Raising a lower bound one three-body moment at a time: 4 electrons in 4 orbitals of [H₃C···H···CH₂CH₃]⁻ with H1 1.78 Å from C2 and 1.13 Å from C6

The reacting complex [H₃C···H···CH₂CH₃]⁻, with H1 1.78 Å from C2 and 1.13 Å from C6, in a straight line. Bond lengths in Å: C2–H4 1.08. We keep 4 electrons in 4 localized RHF/6-31G* orbitals, and freeze the other 24. Filled in the mean field: 1 = σ(C2–H4), 2 = sp(C2). Empty: 3 = σ*(C2–H4), 4 = σ*(H1–C6).

Let a_p and b_p remove an up and a down electron from orbital p, and E_pq = a_p†a_q + b_p†b_q. Then H = Σ h_pq E_pq + ½ Σ (pq|rs) (E_pq E_rs − δ_qr E_ps) is defined by these rounded integrals, with h_pq = h_qp and (pq|rs) = (qp|rs) = (rs|pq). Any others are set to zero. That can drop small repulsion integrals, apart from their mean field, which we add to h. With that and the rounding, this H is only a model of the active space. Energies are in millihartree.
h11 = −1843, h22 = −1428, h33 = −1005, h44 = −202, h12 = −113, h13 = −154, h14 = 24, h23 = −55, h24 = 196, h34 = 15
(11|11) = 673, (11|22) = 417, (11|33) = 624, (11|44) = 250, (22|22) = 563, (22|33) = 444, (22|44) = 372, (33|33) = 630, (33|44) = 261, (44|44) = 630
(12|12) = 26, (13|13) = 151, (14|14) = 4, (23|23) = 28, (24|24) = 53, (34|34) = 5
(11|12) = 11, (11|13) = −13, (11|14) = −6, (11|23) = 30, (11|24) = −69, (11|34) = −2, (22|12) = 30, (22|13) = 94, (22|14) = −10, (22|23) = 7, (22|24) = −67, (22|34) = −2, (33|12) = 8, (33|13) = 3, (33|14) = −5, (33|23) = 20, (33|24) = −78, (44|12) = 18, (44|13) = 40, (44|14) = −7, (44|24) = 68, (44|34) = −3
(12|13) = 12, (12|14) = −10, (12|23) = 20, (12|24) = −3, (12|34) = −9, (13|14) = −2, (13|23) = −7, (13|24) = −27, (14|23) = −8, (14|34) = 4, (23|24) = −2, (23|34) = −11

E₀ is the lowest energy of this finite-basis H for N↑ = 2 up and N↓ = 2 down electrons. Write u_p = a_p†a_p and d_p = b_p†b_p for the occupations. ⟨H⟩ is linear in the moments, the expectation values of normal-ordered products, which make up the reduced density matrices (RDMs). As H is real, we can take the state to be real, so that a product and its adjoint have the same moment. We also average every state over exchanging up and down, so that ⟨d1⟩ = ⟨u1⟩ and so on. Minimizing ⟨H⟩ over all values of the moments that meet a chosen set of necessary conditions is a semidefinite program, and gives a lower bound (the variational 2-RDM method, or bootstrap).

The N-representability conditions that we impose are:
- Sum rules: ⟨(N↑ − 2)X⟩ = ⟨(N↓ − 2)X⟩ = 0, where X is 1, a_p†a_q or b_p†b_q.
- Products of occupations have the moments of some probability distribution over determinants. Any other moment has the box bounds ±0.5.
- The square O†O has ⟨O†O⟩ ≥ 0 for every real combination O of the operators in a chosen basis, so that their moment matrix ⟨A†B⟩ is positive semidefinite. It has a block for each way of changing N↑ and N↓, up to exchanging them: a†a (with b†b and 1), a†b, aa, ba, a†a†, a†b†, a and a†. Complete blocks give the P (pair), Q (hole pair) and G (particle–hole) conditions.

This H is small enough to diagonalize, so we do that first. To make a trial state, we take the main kets of the exact lowest state, and optimize and round their amplitudes. This trial state, which we don't normalize, gives an upper bound. In its kets, pq creates the singlet pair a_p†b_q† + a_q†b_p†, and pp creates a_p†b_p†.
ψ = 100|11 22⟩ − 9|22 33⟩ − 3|11 44⟩ + |13 24⟩
Its energy is U ≈ −3705.363, and its correlation energy, counted from its first ket, is 15.4. The orbitals hold 1.98, 2.00, 0.02 and 0.00 electrons. By the gap we mean U minus the lower bound, and by a gain or loss a rise or fall of the lower bound.

Let T be a product that moves one or two electrons, and let Π project on a pattern of occupations of some spin orbitals that T leaves alone, its spectators. The Cauchy–Schwarz inequality gives |⟨ΠT⟩| ≤ √(⟨ΠT†T⟩⟨ΠTT†⟩), which is the condition from a 2×2 moment matrix. For T = a1†a2, say, T†T = u2(1 − u1) and TT† = u1(1 − u2). So the right side has the probabilities of the determinants that ΠT acts on and leads to, and our distribution gives both. With one spectator for a T that moves two electrons, or two for a T that moves one, the left sides for all the patterns share a single new three-body moment z: the average of T times the spectators' occupations. Each confines z to an interval, and if the intervals don't meet, the minimizer is ruled out.

We start with these operators in the basis:
Complete blocks: aa, ba
The bound is then −3836.5.

At each step we add one three-body moment with its inequalities. A candidate's conflict is the highest lower end of its intervals minus the lowest upper end, which is never positive in a true state. We work it out for every new moment whose patterns can all occur. Where it is positive, we shortlist the moments with the largest conflicts, the best by a cheap score that uses ψ, and a few at random. We try each candidate by solving again, and keep the best. Those that we show or work through are picked afterwards: the winner, and a random sample of the others. Choices are made before rounding, and ties or very near ties are broken arbitrarily. Gains, losses and computed bounds follow from the rounded gaps, so a very small gain or loss shows as zero. Moments, matrix entries, weights and other diagnostics are each rounded from unrounded values, so they can disagree in the last digits, or show as zero when small. Numbers are computed in floating point unless they are called proved. Proved bounds are rounded outwards, and the windows between them come from the printed numbers, as do percentages. By the minimizer we mean the optimal moments, taken near their analytic centre if they aren't unique.

Step 1. The gap is 131.1. We try 17 candidates, and show 11.
The off-diagonal moments that lower the minimizer's energy most, relative to ψ, are ⟨d2a1†a2⟩ = −0.40 (0.00 in ψ; coefficient 120 in ⟨H⟩, counting every term with this moment), ⟨d2a1†a3⟩ = −0.13 (0.00 in ψ; coefficient 376 in ⟨H⟩), ⟨a1†b2†b1a2⟩ = −0.5 (0.00 in ψ; coefficient 52 in ⟨H⟩) and ⟨a1†b1†b2a2⟩ = −0.5 (0.00 in ψ; coefficient 52 in ⟨H⟩).
The minimizer's likeliest determinants, leaving out mirror images, have these probabilities (and in ψ): u1u2d1d2 0.96 (0.99), u1u3d2d3 0.010 (0.0000), u1u2d1d3 0.0093 (0.0000), u3u4d3d4 0.0019 (0.0000), u1u2d1d4 0.0007 (0.0000).
(a) Take T = a1†a2 and z = ⟨d1d3T⟩. The minimizer has ⟨T⟩ = 0.01 (0.000 in ψ; coefficient −452 in ⟨H⟩), ⟨d1T⟩ = 0.44 (0.00 in ψ; coefficient 44 in ⟨H⟩) and ⟨d3T⟩ = −0.02 (0.000 in ψ; coefficient 32 in ⟨H⟩).
For d1 = 1 and d3 = 1, |z| ≤ √(0.010 × 0) = 0.00.
For d1 = 1 and d3 = 0, |⟨d1T⟩ − z| ≤ √(0 × 0.010) = 0.00, so 0.44 ≤ z ≤ 0.44.
For d1 = 0 and d3 = 1, |⟨d3T⟩ − z| ≤ √(0.00014 × 0.010) = 0.00, so −0.02 ≤ z ≤ −0.02.
For d1 = 0 and d3 = 0, |⟨T⟩ − ⟨d1T⟩ − ⟨d3T⟩ + z| ≤ √(0 × 0.000016) = 0.00, so 0.41 ≤ z ≤ 0.41.
The conflict is 0.46, and adding z gains 30.6.
(b) Take T = a1†b1†b2a2 and z = ⟨u3T⟩. The minimizer has ⟨T⟩ = −0.50 (0.00 in ψ; coefficient 52 in ⟨H⟩).
For u3 = 1, |z| ≤ √(0 × 0) = 0.00.
For u3 = 0, |⟨T⟩ − z| ≤ √(0 × 0) = 0.00, so −0.50 ≤ z ≤ −0.50.
The conflict is 0.50, and adding z gains 31.7.
Other candidates:
T | spectators | conflict | gain
a1†a2 | u3, d1 | 0.43 | 28.8
a1†a2 | u4, d1 | 0.43 | 28.8
a1†a2 | u4, d2 | 0.41 | 29.1
a1†a2 | d1, d2 | 0.83 | 30.6
a1†a2 | d1, d4 | 0.43 | 28.7
a1†a2 | d2, d3 | 0.43 | 30.5
a1†a4 | u3, d4 | 0.0015 | 0.0
a1†b1†b2a2 | u4 | 0.50 | 31.7
a1†b2†b1a2 | u3 | 0.49 | 14.9
We keep T = a1†b1†b2a2 with spectator u3.

Step 2. The gap is 99.4. We try 14 candidates, and show 7.
(a) Take T = a1†a2 and z = ⟨u4d2T⟩. The minimizer has ⟨T⟩ = 0.01 (0.000 in ψ; coefficient −452 in ⟨H⟩), ⟨u4T⟩ = 0.00 (0.00000 in ψ; coefficient 72 in ⟨H⟩) and ⟨d2T⟩ = −0.32 (0.00 in ψ; coefficient 120 in ⟨H⟩).
For u4 = 1 and d2 = 1, |z| ≤ √(0 × 0.00081) = 0.00.
For u4 = 1 and d2 = 0, |⟨u4T⟩ − z| ≤ √(0.000015 × 0) = 0.00, so 0.00 ≤ z ≤ 0.00.
For u4 = 0 and d2 = 1, |⟨d2T⟩ − z| ≤ √(0 × 0.018) = 0.00, so −0.32 ≤ z ≤ −0.32.
For u4 = 0 and d2 = 0, |⟨T⟩ − ⟨u4T⟩ − ⟨d2T⟩ + z| ≤ √(0.014 × 0) = 0.00, so −0.33 ≤ z ≤ −0.33.
The conflict is 0.33, and adding z gains 23.4.
(b) Take T = a1†b3†b4a3 and z = ⟨d2T⟩. The minimizer has ⟨T⟩ = 0.0045 (0.000 in ψ; coefficient 0 in ⟨H⟩).
For d2 = 1, |z| ≤ √(0 × 0) = 0.0000.
For d2 = 0, |⟨T⟩ − z| ≤ √(0 × 0.0046) = 0.0000, so 0.0045 ≤ z ≤ 0.0045.
The conflict is 0.0045, and adding z gains 0.3.
Other candidates:
T | spectators | conflict | gain
a1†a2 | u3, d1 | 0.35 | 23.3
a1†a2 | d1, d2 | 0.68 | 24.7
a1†a2 | d1, d3 | 0.37 | 24.8
a1†a3 | d1, d2 | 0.22 | 21.4
a1†b2†b1a2 | u4 | 0.49 | 10.1
We keep T = a1†a2 with spectators d1 and d3.

Step 3. The gap is 74.6. We try 16 candidates, and show 9.
Off the diagonal, the energy is lowered most by ⟨d2a1†a3⟩ = −0.13 (0.00 in ψ; coefficient 376 in ⟨H⟩), ⟨a1†b2†b1a2⟩ = −0.5 (0.00 in ψ; coefficient 52 in ⟨H⟩), ⟨a1†b1†b3a3⟩ = −0.16 (−0.09 in ψ; coefficient 302 in ⟨H⟩) and ⟨a2†a4⟩ = −0.009 (0.000 in ψ; coefficient 784 in ⟨H⟩).
(a) Take T = a1†a3 and z = ⟨d1d2T⟩. The minimizer has ⟨T⟩ = −0.02 (0.000 in ψ; coefficient −616 in ⟨H⟩), ⟨d1T⟩ = 0.12 (0.00 in ψ; coefficient −52 in ⟨H⟩) and ⟨d2T⟩ = −0.13 (0.00 in ψ; coefficient 376 in ⟨H⟩).
For d1 = 1 and d2 = 1, |z| ≤ √(0.00024 × 0.96) = 0.02.
For d1 = 1 and d2 = 0, |⟨d1T⟩ − z| ≤ √(0.012 × 0.0077) = 0.01, so 0.11 ≤ z ≤ 0.13.
For d1 = 0 and d2 = 1, |⟨d2T⟩ − z| ≤ √(0.00032 × 0.00028) = 0.00, so −0.13 ≤ z ≤ −0.13.
For d1 = 0 and d2 = 0, |⟨T⟩ − ⟨d1T⟩ − ⟨d2T⟩ + z| ≤ √(0.0022 × 0) = 0.00, so 0.01 ≤ z ≤ 0.01.
The conflict is 0.24, and adding z gains 23.7.
(b) Take T = a1†b2†b4a2 and z = ⟨d1T⟩. The minimizer has ⟨T⟩ = 0.0064 (0.000 in ψ; coefficient −12 in ⟨H⟩).
For d1 = 1, |z| ≤ √(0.000039 × 0.0077) = 0.0005.
For d1 = 0, |⟨T⟩ − z| ≤ √(0 × 0.012) = 0.0000, so 0.0064 ≤ z ≤ 0.0064.
The conflict is 0.0059, and adding z gains 0.0.
Other candidates:
T | spectators | conflict | gain
a1†a3 | u2, d1 | 0.13 | 23.7
a1†a3 | u2, d2 | 0.11 | 22.5
a1†a3 | d1, d3 | 0.13 | 23.9
a1†a3 | d1, d4 | 0.13 | 23.7
a1†a3 | d2, d3 | 0.13 | 23.8
a1†b4†b2a2 | d1 | 0.013 | 0.1
a2†b4†b3a3 | d2 | 0.0036 | 0.3
We keep T = a1†a3 with spectators d1 and d3.

Step 4. The gap is 50.7. We try 16 candidates, and show 10.
The minimizer's likeliest determinants, leaving out mirror images, have these probabilities (and in ψ): u1u2d1d2 0.98 (0.99), u1u3d2d3 0.0085 (0.0000), u3u4d3d4 0.0025 (0.0000), u1u3d1d3 0.0010 (0.0000), u1u3d3d4 0.0007 (0.0000), u1u2d1d4 0.0004 (0.0000), u1u2d1d3 0.0002 (0.0000).
Take T = a2†a3 and z = ⟨u4d2T⟩. The minimizer has ⟨T⟩ = −0.023 (0.000 in ψ; coefficient −220 in ⟨H⟩), ⟨d2T⟩ = 0.032 (0.000 in ψ; coefficient 28 in ⟨H⟩) and ⟨u4T⟩ = 0.000 (0.0000 in ψ; coefficient 0 in ⟨H⟩).
For u4 = 1 and d2 = 1, |z| ≤ √(0.00020 × 0.0000024) = 0.000.
For u4 = 1 and d2 = 0, |⟨u4T⟩ − z| ≤ √(0.0031 × 0.000070) = 0.000, so 0.000 ≤ z ≤ 0.000.
For u4 = 0 and d2 = 1, |⟨d2T⟩ − z| ≤ √(0.00877 × 0.98) = 0.093, so −0.061 ≤ z ≤ 0.125.
For u4 = 0 and d2 = 0, |⟨T⟩ − ⟨d2T⟩ − ⟨u4T⟩ + z| ≤ √(0.0017 × 0.00080) = 0.001, so 0.054 ≤ z ≤ 0.056.
The conflict is 0.054, and adding z gains 0.6.
Other candidates:
T | spectators | conflict | gain
a2†a3 | u1, d1 | 0.059 | 0.8
a2†a3 | d1, d3 | 0.068 | 1.0
a2†a3 | d1, d4 | 0.059 | 0.8
a2†a3 | d2, d3 | 0.059 | 1.0
a2†a3 | d2, d4 | 0.055 | 0.6
a2†a3 | d3, d4 | 0.0089 | 0.1
a1†b1†b3a3 | u2 | 0.13 | 6.4
a1†b2†b1a2 | u3 | 0.49 | 21.9
a1†b2†b1a2 | u4 | 0.49 | 21.9
We keep T = a1†b2†b1a2 with spectator u3.

Step 5. The gap is 28.77. We try 16 candidates, and show 10.
Off the diagonal, the energy is lowered most by ⟨a1†b1†b3a3⟩ = −0.15 (−0.09 in ψ; coefficient 302 in ⟨H⟩), ⟨d1a2†a3⟩ = −0.09 (0.00 in ψ; coefficient 120 in ⟨H⟩), ⟨a1†b2†b3a2⟩ = −0.08 (0.00 in ψ; coefficient 80 in ⟨H⟩) and ⟨a1†b2†b4a3⟩ = 0.06 (0.01 in ψ; coefficient −108 in ⟨H⟩).
(a) Take T = a1†b2†b3a2 and z = ⟨u4T⟩. The minimizer has ⟨T⟩ = −0.083 (0.00 in ψ; coefficient 80 in ⟨H⟩).
For u4 = 1, |z| ≤ √(0.0000021 × 0.00055) = 0.000.
For u4 = 0, |⟨T⟩ − z| ≤ √(0.0091 × 0.00084) = 0.003, so −0.086 ≤ z ≤ −0.080.
The conflict is 0.080, and adding z gains 3.94.
(b) Take T = a2†b3†b4a3 and z = ⟨d2T⟩. The minimizer has ⟨T⟩ = −0.0049 (0.000 in ψ; coefficient −44 in ⟨H⟩).
For d2 = 1, |z| ≤ √(0.0000021 × 0.000068) = 0.0000.
For d2 = 0, |⟨T⟩ − z| ≤ √(0 × 0.00084) = 0.0000, so −0.0049 ≤ z ≤ −0.0049.
The conflict is 0.0049, and adding z gains 1.55.
Other candidates:
T | spectators | conflict | gain
a2†a3 | u4, d1 | 0.065 | 1.52
a2†a3 | d1, d2 | 0.12 | 1.66
a2†a3 | d1, d3 | 0.068 | 1.73
a2†a3 | d2, d3 | 0.065 | 1.62
a1†b1†b3a3 | u2 | 0.13 | 7.48
a1†b1†b3a3 | u4 | 0.13 | 7.48
a1†b2†b3a2 | u3 | 0.081 | 3.94
a1†b2†b3a2 | d4 | 0.080 | 3.91
We keep T = a1†b1†b3a3 with spectator u2.

Step 6. The gap is 21.29. We try 16 candidates, and show 7.
(a) Take T = a2†a3 and z = ⟨u4d1T⟩. The minimizer has ⟨T⟩ = 0.001 (0.0000 in ψ; coefficient −220 in ⟨H⟩), ⟨d1T⟩ = −0.044 (0.00 in ψ; coefficient 120 in ⟨H⟩) and ⟨u4T⟩ = 0.000 (0.0000 in ψ; coefficient 0 in ⟨H⟩).
For u4 = 1 and d1 = 1, |z| ≤ √(0.00086 × 0.000093) = 0.000.
For u4 = 1 and d1 = 0, |⟨u4T⟩ − z| ≤ √(0.0017 × 0.0000067) = 0.000, so 0.000 ≤ z ≤ 0.000.
For u4 = 0 and d1 = 1, |⟨d1T⟩ − z| ≤ √(0.00247 × 0.98) = 0.049, so −0.093 ≤ z ≤ 0.005.
For u4 = 0 and d1 = 0, |⟨T⟩ − ⟨d1T⟩ − ⟨u4T⟩ + z| ≤ √(0.00086 × 0) = 0.000, so −0.045 ≤ z ≤ −0.045.
The conflict is 0.045, and adding z gains 2.10.
(b) Take T = a1†b2†b3a2 and z = ⟨d1T⟩. The minimizer has ⟨T⟩ = −0.100 (0.00 in ψ; coefficient 80 in ⟨H⟩).
For d1 = 1, |z| ≤ √(0.0000026 × 0.0029) = 0.000.
For d1 = 0, |⟨T⟩ − z| ≤ √(0.0000043 × 0.000093) = 0.000, so −0.100 ≤ z ≤ −0.100.
The conflict is 0.100, and adding z gains 4.68.
Other candidates:
T | spectators | conflict | gain
a2†a3 | u1, d1 | 0.045 | 2.10
a2†a3 | d1, d4 | 0.045 | 2.10
a2†a4 | u1, d3 | 0.0013 | 0.03
a1†b1†b3a2 | u3 | 0.046 | 0.99
a1†b2†b3a2 | u3 | 0.10 | 4.66
We keep T = a1†b2†b3a2 with spectator d1.

Step 7. The gap is 16.61. We try 15 candidates, and show 10.
Off the diagonal, the energy is lowered most by ⟨a2†a3⟩ = 0.024 (0.000 in ψ; coefficient −220 in ⟨H⟩), ⟨a1†b2†b4a3⟩ = 0.05 (0.01 in ψ; coefficient −108 in ⟨H⟩), ⟨a1†b1†b3a2⟩ = −0.08 (0.00 in ψ; coefficient 48 in ⟨H⟩) and ⟨a1†b1†b3a3⟩ = −0.101 (−0.089 in ψ; coefficient 302 in ⟨H⟩).
The minimizer's likeliest determinants, leaving out mirror images, have these probabilities (and in ψ): u1u2d1d2 0.98 (0.99), u2u3d2d3 0.010 (0.0080), u1u4d1d4 0.0009 (0.0009), u1u3d3d4 0.0009 (0.0000), u3u4d3d4 0.0009 (0.0000), u1u3d1d4 0.0007 (0.0000), u2u3d3d4 0.0006 (0.0000).
(a) Take T = a2†a3 and z = ⟨d1d3T⟩. The minimizer has ⟨T⟩ = 0.024 (0.000 in ψ; coefficient −220 in ⟨H⟩), ⟨d1T⟩ = −0.022 (0.000 in ψ; coefficient 120 in ⟨H⟩) and ⟨d3T⟩ = 0.005 (0.000 in ψ; coefficient 80 in ⟨H⟩).
For d1 = 1 and d3 = 1, |z| ≤ √(0.00091 × 0.00039) = 0.001.
For d1 = 1 and d3 = 0, |⟨d1T⟩ − z| ≤ √(0.00110 × 0.98) = 0.033, so −0.055 ≤ z ≤ 0.011.
For d1 = 0 and d3 = 1, |⟨d3T⟩ − z| ≤ √(0.0024 × 0.000011) = 0.000, so 0.005 ≤ z ≤ 0.005.
For d1 = 0 and d3 = 0, |⟨T⟩ − ⟨d1T⟩ − ⟨d3T⟩ + z| ≤ √(0.000012 × 0) = 0.000, so −0.041 ≤ z ≤ −0.041.
The conflict is 0.046, and adding z gains 3.58.
(b) Take T = a1†b3†b2a4 and z = ⟨d1T⟩. The minimizer has ⟨T⟩ = −0.00090 (0.0000 in ψ; coefficient −32 in ⟨H⟩).
For d1 = 1, |z| ≤ √(0 × 0.00038) = 0.00000.
For d1 = 0, |⟨T⟩ − z| ≤ √(0.0000035 × 0.00091) = 0.00006, so −0.00096 ≤ z ≤ −0.00084.
The conflict is 0.00084, and adding z gains 0.10.
Other candidates:
T | spectators | conflict | gain
a2†a3 | u1, d1 | 0.046 | 1.90
a2†a3 | u1, d2 | 0.044 | 1.20
a2†a3 | d1, d2 | 0.085 | 3.13
a2†a3 | d1, d4 | 0.046 | 1.91
a2†a3 | d2, d3 | 0.045 | 3.35
a1†a2†a4a3 | d1 | 0.018 | 0.19
a1†b1†b3a2 | d4 | 0.077 | 2.10
a2†b4†b3a4 | u1 | 0.00045 | 0.00
We keep T = a2†a3 with spectators d1 and d3.

Step 8. The gap is 13.03. We try 14 candidates, and show 7.
(a) Take T = a1†b2†b1a3 and z = ⟨u2T⟩. The minimizer has ⟨T⟩ = −0.050 (0.00 in ψ; coefficient 48 in ⟨H⟩).
For u2 = 1, |z| ≤ √(0.0000090 × 0.00018) = 0.000.
For u2 = 0, |⟨T⟩ − z| ≤ √(0.0021 × 0.00013) = 0.001, so −0.051 ≤ z ≤ −0.049.
The conflict is 0.049, and adding z gains 1.56.
(b) Take T = a1†b2†b4a3 and z = ⟨d3T⟩. The minimizer has ⟨T⟩ = 0.053 (0.01 in ψ; coefficient −108 in ⟨H⟩).
For d3 = 1, |z| ≤ √(0.0010 × 0.00018) = 0.000.
For d3 = 0, |⟨T⟩ − z| ≤ √(0 × 0.98) = 0.000, so 0.053 ≤ z ≤ 0.053.
The conflict is 0.053, and adding z gains 0.78.
Other candidates:
T | spectators | conflict | gain
a1†b1†b3a2 | u4 | 0.063 | 1.31
a1†b1†b3a2 | d4 | 0.063 | 1.32
a1†b2†b1a3 | u4 | 0.050 | 1.56
a1†b2†b4a3 | u4 | 0.041 | 0.65
a1†b3†b2a2 | d1 | 0.032 | 1.01
We keep T = a1†b2†b1a3 with spectator u2.

Step 9. The gap is 11.47. We try 14 candidates, and show 8.
Off the diagonal, the energy is lowered most by ⟨a1†b2†b4a3⟩ = 0.05 (0.01 in ψ; coefficient −108 in ⟨H⟩), ⟨d1a2†a4⟩ = 0.015 (0.000 in ψ; coefficient −276 in ⟨H⟩), ⟨a1†a2†a4a3⟩ = 0.06 (0.01 in ψ; coefficient −76 in ⟨H⟩) and ⟨a2†b2†b3a3⟩ = −0.06 (0.00 in ψ; coefficient 56 in ⟨H⟩).
(a) Take T = a1†b2†b1a4 and z = ⟨d4T⟩. The minimizer has ⟨T⟩ = 0.044 (0.00 in ψ; coefficient −40 in ⟨H⟩).
For d4 = 1, |z| ≤ √(0.000016 × 0.0000071) = 0.000.
For d4 = 0, |⟨T⟩ − z| ≤ √(0.0011 × 0.00010) = 0.000, so 0.044 ≤ z ≤ 0.044.
The conflict is 0.044, and adding z gains 1.09.
(b) Take T = a1†b3†b2a2 and z = ⟨d1T⟩. The minimizer has ⟨T⟩ = −0.039 (0.00 in ψ; coefficient 80 in ⟨H⟩).
For d1 = 1, |z| ≤ √(0.00010 × 0.00018) = 0.000.
For d1 = 0, |⟨T⟩ − z| ≤ √(0.0000019 × 0.0011) = 0.000, so −0.039 ≤ z ≤ −0.039.
The conflict is 0.039, and adding z gains 1.51.
Other candidates:
T | spectators | conflict | gain
a1†b2†b1a4 | u2 | 0.044 | 1.10
a1†b2†b1a4 | u3 | 0.044 | 1.10
a1†b2†b1a4 | d3 | 0.044 | 1.09
a1†b2†b4a3 | d1 | 0.045 | 0.79
a1†b3†b2a2 | u3 | 0.039 | 1.51
a1†b4†b2a2 | u4 | 0.014 | 0.10
We keep T = a1†b3†b2a2 with spectator d1.

Step 10. The gap is 9.96. We try 15 candidates, and show 7.
The minimizer's likeliest determinants, leaving out mirror images, have these probabilities (and in ψ): u1u2d1d2 0.99 (0.99), u2u3d2d3 0.0066 (0.0080), u3u4d3d4 0.0014 (0.0000), u1u3d3d4 0.0010 (0.0000), u1u4d1d4 0.0010 (0.0009), u2u3d3d4 0.0006 (0.0000), u1u2d1d3 0.0004 (0.0000).
(a) Take T = a1†a2†a4a3 and z = ⟨d3T⟩. The minimizer has ⟨T⟩ = 0.057 (0.01 in ψ; coefficient −76 in ⟨H⟩).
For d3 = 1, |z| ≤ √(0.0030 × 0.00074) = 0.001.
For d3 = 0, |⟨T⟩ − z| ≤ √(0.00031 × 0.99) = 0.018, so 0.039 ≤ z ≤ 0.075.
The conflict is 0.038, and adding z gains 1.51.
(b) Take T = a1†b2†b4a3 and z = ⟨d1T⟩. The minimizer has ⟨T⟩ = 0.052 (0.01 in ψ; coefficient −108 in ⟨H⟩).
For d1 = 1, |z| ≤ √(0.00000010 × 0.99) = 0.000.
For d1 = 0, |⟨T⟩ − z| ≤ √(0.0020 × 0.0000022) = 0.000, so 0.052 ≤ z ≤ 0.052.
The conflict is 0.052, and adding z gains 1.26.
Other candidates:
T | spectators | conflict | gain
a1†b2†b1a4 | u2 | 0.040 | 0.98
a1†b2†b1a4 | u3 | 0.040 | 0.98
a1†b2†b1a4 | d3 | 0.040 | 0.98
a1†b2†b1a4 | d4 | 0.040 | 0.98
a1†b2†b4a3 | d3 | 0.052 | 1.26
We keep T = a1†a2†a4a3 with spectator d3.

Step 11. The gap is 8.45. We try 14 candidates, and show 10.
Off the diagonal, the energy is lowered most by ⟨a2†a3⟩ = 0.021 (0.000 in ψ; coefficient −220 in ⟨H⟩), ⟨a1†b2†b4a3⟩ = 0.05 (0.01 in ψ; coefficient −108 in ⟨H⟩), ⟨d1a2†a4⟩ = 0.014 (0.000 in ψ; coefficient −276 in ⟨H⟩) and ⟨d2a2†a4⟩ = 0.012 (0.000 in ψ; coefficient −268 in ⟨H⟩).
Take T = a1†b2†b1a4 and z = ⟨u2T⟩. The minimizer has ⟨T⟩ = 0.045 (0.00 in ψ; coefficient −40 in ⟨H⟩).
For u2 = 1, |z| ≤ √(0.00012 × 0.0000077) = 0.000.
For u2 = 0, |⟨T⟩ − z| ≤ √(0.0019 × 0.000078) = 0.000, so 0.045 ≤ z ≤ 0.045.
The conflict is 0.045, and adding z gains 1.07.
Other candidates:
T | spectators | conflict | gain
a1†a4 | d1, d2 | 0.017 | 0.08
a1†b1†b3a2 | u3 | 0.023 | 0.41
a1†b1†b3a2 | u4 | 0.023 | 0.41
a1†b1†b3a2 | d2 | 0.023 | 0.41
a1†b2†b1a4 | u3 | 0.044 | 1.07
a1†b2†b1a4 | d4 | 0.044 | 1.07
a1†b2†b4a3 | u2 | 0.033 | 0.52
a1†b2†b4a3 | u4 | 0.033 | 0.52
a1†b2†b4a3 | d1 | 0.013 | 0.19
We keep T = a1†b2†b1a4 with spectator u2.

Step 12. The gap is 7.38. We try 19 candidates, and show 10.
(a) Take T = a2†a4 and z = ⟨u3d1T⟩. The minimizer has ⟨T⟩ = 0.0153 (0.000 in ψ; coefficient 784 in ⟨H⟩), ⟨d1T⟩ = 0.0193 (0.000 in ψ; coefficient −276 in ⟨H⟩) and ⟨u3T⟩ = 0.0020 (0.0000 in ψ; coefficient −268 in ⟨H⟩).
For u3 = 1 and d1 = 1, |z| ≤ √(0.0015 × 0.000024) = 0.0002.
For u3 = 1 and d1 = 0, |⟨u3T⟩ − z| ≤ √(0.00062 × 0.0077) = 0.0022, so −0.0002 ≤ z ≤ 0.0042.
For u3 = 0 and d1 = 1, |⟨d1T⟩ − z| ≤ √(0.0000827 × 0.99) = 0.0090, so 0.0103 ≤ z ≤ 0.0283.
For u3 = 0 and d1 = 0, |⟨T⟩ − ⟨d1T⟩ − ⟨u3T⟩ + z| ≤ √(0.0010 × 0.000061) = 0.0002, so 0.0058 ≤ z ≤ 0.0062.
The conflict is 0.0101, and adding z gains 0.03.
(b) Take T = a1†b2†b4a3 and z = ⟨u2T⟩. The minimizer has ⟨T⟩ = 0.043 (0.010 in ψ; coefficient −108 in ⟨H⟩).
For u2 = 1, |z| ≤ √(0.00041 × 0.99) = 0.020.
For u2 = 0, |⟨T⟩ − z| ≤ √(0.0010 × 0.000082) = 0.000, so 0.043 ≤ z ≤ 0.043.
The conflict is 0.023, and adding z gains 0.56.
Other candidates:
T | spectators | conflict | gain
a2†a4 | d1, d2 | 0.0075 | 0.01
a2†a4 | d1, d3 | 0.0036 | 0.01
a1†b1†b3a2 | u3 | 0.022 | 0.45
a1†b1†b3a2 | d2 | 0.022 | 0.45
a1†b1†b4a2 | d3 | 0.022 | 0.42
a1†b2†b4a3 | u4 | 0.023 | 0.56
a1†b3†b2a3 | u4 | 0.0033 | 0.20
a1†b4†b2a2 | u3 | 0.024 | 0.20
We keep T = a1†b2†b4a3 with spectator u2.

With 12 three-body moments, the bound is −3712.18 and the gap is 6.82. We stop here to keep the program small. This is what each of the earlier moments is now worth:
T | spectators | gain when added | loss if removed now
a1†b1†b2a2 | u3 | 31.7 | 22.61
a1†a2 | d1, d3 | 24.8 | 36.4
a1†a3 | d1, d3 | 23.9 | 35.3
a1†b2†b1a2 | u3 | 21.9 | 25.2
a1†b1†b3a3 | u2 | 7.48 | 7.48
a1†b2†b3a2 | d1 | 4.68 | 6.86
a2†a3 | d1, d3 | 3.58 | 6.12
a1†b2†b1a3 | u2 | 1.56 | 2.18
a1†b3†b2a2 | d1 | 1.51 | 1.77
a1†a2†a4a3 | d3 | 1.51 | 1.59
a1†b2†b1a4 | u2 | 1.07 | 1.11
Adding all the 228 other such moments whose patterns can all occur would leave a gap of 3.00.
For comparison, complete P, Q and G conditions with our distribution over determinants but none of these inequalities would leave a gap of 1.316. Adding the T1 and T2 conditions as well, ⟨O†O + OO†⟩ ≥ 0 for every cubic O, would leave 1.022.

The sum-of-squares certificate for the conditions that we chose, rounded to rational numbers and verified in exact arithmetic, proves E₀ ≥ −3712.19.

With the trial state, we have proved −3712.19 ≤ E₀ ≤ −3705.36, a window of 6.83, or 44% of ψ's correlation energy. Our earlier diagonalization gave E₀ ≈ −3706.39, so the lower bound is off by 5.80 and the upper by 1.03.